Lower bounds from spin-reflection positivity for 2,7-naphthoquinodimethane in the Hubbard model

The molecule is C₁₂H₁₀, with the SMILES [CH2]c1ccc2ccc([CH2])cc2c1. Its 12 carbons, numbered in that order, have one π orbital each, and the 13 bonds are 1–2–…–9, 10–11–12, 2–12, 5–11 and 8–10. The Hamiltonian is H = −t Σ hᵢⱼ + U Σ nᵢ↑nᵢ↓, where hᵢⱼ = Σσ (c†ᵢσ cⱼσ + h.c.) hops along a bond. Here t = 1 and U = 1, so energies are in units of t.

E(M) is the lowest energy of this finite lattice model with 12 π electrons and Sᶻ = M, that is, with total spin at least M. We certify these energies and the spin gap.

Bounds are rounded outwards (lower ones down, upper ones up), unless marked ≈. Differences and percentages come from the printed numbers, and errors marked < are rounded up.

Atoms 1, 3, 5, 7, 9, 10 and 12 form one sublattice, against five in the other, and we start from half the difference, M = 1. Exchange particles and holes for the down spins, with a sign on one sublattice. A state becomes a 792×792 matrix W, indexed by the occupations a of seven up electrons and b of seven down holes. H acts as L(W) = TW + WT + D∘W, where T is the spinless hopping, ∘ multiplies entries, and D(a, b) = 7 − a·b. The cross term is minus a Gram matrix.

Replacing a Hermitian W by |W| can't raise that term and changes no other, so some lowest state has W₀ ⪰ 0 (Lieb). If W ≻ 0 and L(W) ⪰ eW, then E(1) tr(W₀W) = tr(W₀L(W)) ≥ e tr(W₀W). This matrix form of Barta's bound needs only 792×792 factorizations for 627,264 amplitudes. The Hückel levels are ±2.358, ±1.848, ±1.414, ±1.199, ±0.765 and 0 (twice). W = 1 has L(W) = 2T, so the lowest seven give e ≈ 2×(−7.584) = −15.168. The best determinant found gives −12.39782 and a converged Lanczos vector −12.56563. Errors below are measured from the latter, as shares of the correlation energy between the two, 0.16781.

The matrix exp(−βT) is a projected spin-density-wave state, and multiplying its entries by exp(−gD), a Gutzwiller factor, keeps it positive. With tr W² = 1 and δ = 10⁻⁷ added to the diagonal, the largest e and the Rayleigh quotient bracket E(1) (a dash is below −100):

β | g = 0 | g = 0.05 | g = 0.1 | g = 0.2 | g = 0.3
0.3 | [−13.7, −6.8] | [−13.8, −6.6] | [−13.8, −6.3] | [−13.9, −5.9] | [−14.0, −5.4]
0.5 | [−13.19, −9.3] | [−13.24, −9.1] | [−13.29, −8.9] | [−13.39, −8.4] | [−13.49, −8.0]
0.7 | [−12.95, −10.7] | [−12.97, −10.6] | [−13.01, −10.4] | [−13.11, −10.0] | [−13.21, −9.6]
1.5 | [–, −12.17] | [−37, −12.21] | [−17.6, −12.22] | [−12.73, −12.16] | [−12.82, −11.99]
3 | [–, −12.37] | [−52, −12.45] | [−30, −12.502] | [−28, −12.527] | [−25, −12.44]
10 | [–, −12.36] | [–, −12.44] | [–, −12.500] | [–, −12.535] | [–, −12.468]

The best lower bound here, at β = 1.5 and g = 0.2, errs by 98%, and the best upper bound, at β = 10 and g = 0.2, by 18%. The latter state's own lower bound is worse than that of W = 1. Lanczos vectors grown from W = 1 needn't be positive, so δ is tuned for their lower bounds.

steps | least eigenvalue of W | δ | E(1) ≥ | error | E(1) ≤ | error
4 | −0.05 | 0.1 | −13.78 | 724% | −9.390 | >1000%
8 | −0.01 | 0.03 | −12.89 | 193% | −12.113 | 270%
12 | −0.01 | 0.1 | −13.10 | 318% | −12.535 | 18%
16 | −0.001 | 0.03 | −13.05 | 289% | −12.5645 | 0.67%
24 | −7×10⁻⁵ | 0.001 | −12.638 | 43% | −12.56562 | 0.0060%
32 | −3×10⁻⁶ | 3×10⁻⁵ | −12.5689 | 1.9% | −12.56563 | <0.006%

After 76 Lanczos steps, W's eigenvalues begin 0.981, 0.093, 0.081, 0.072 and 0.069, and 29 of the 792 are below 10⁻⁷. With δ = 10⁻⁷ it proves −12.56564 ≤ E(1) ≤ −12.56563, in 7.4 s. Other sectors go the same way.

M | size of W | free electrons | E(M) ≥ | E(M) ≤ | E(M) − E(M − 1)
0 | 924 | −15.168 | −12.5657 | −12.5656 | –
1 | 792 | −15.168 | −12.5657 | −12.5656 | [−0.0001, 0.0001]
2 | 495 | −13.638 | −11.2827 | −11.2826 | [1.2829, 1.2831]
3 | 220 | −11.240 | −9.2703 | −9.2702 | [2.0123, 2.0125]
4 | 66 | −8.412 | −6.8887 | −6.8886 | [2.3815, 2.3817]
5 | 12 | −4.716 | −3.8684 | −3.8683 | [3.0202, 3.0204]
6 | 1 | 0.000 | 0.0000 | 0.0000 | [3.8683, 3.8684]

So E(1) belongs to a triplet, no state lies more than 0.0001 below it, and the lowest state of higher spin is 1.2829 to 1.2831 above it, against 1.530 for free electrons.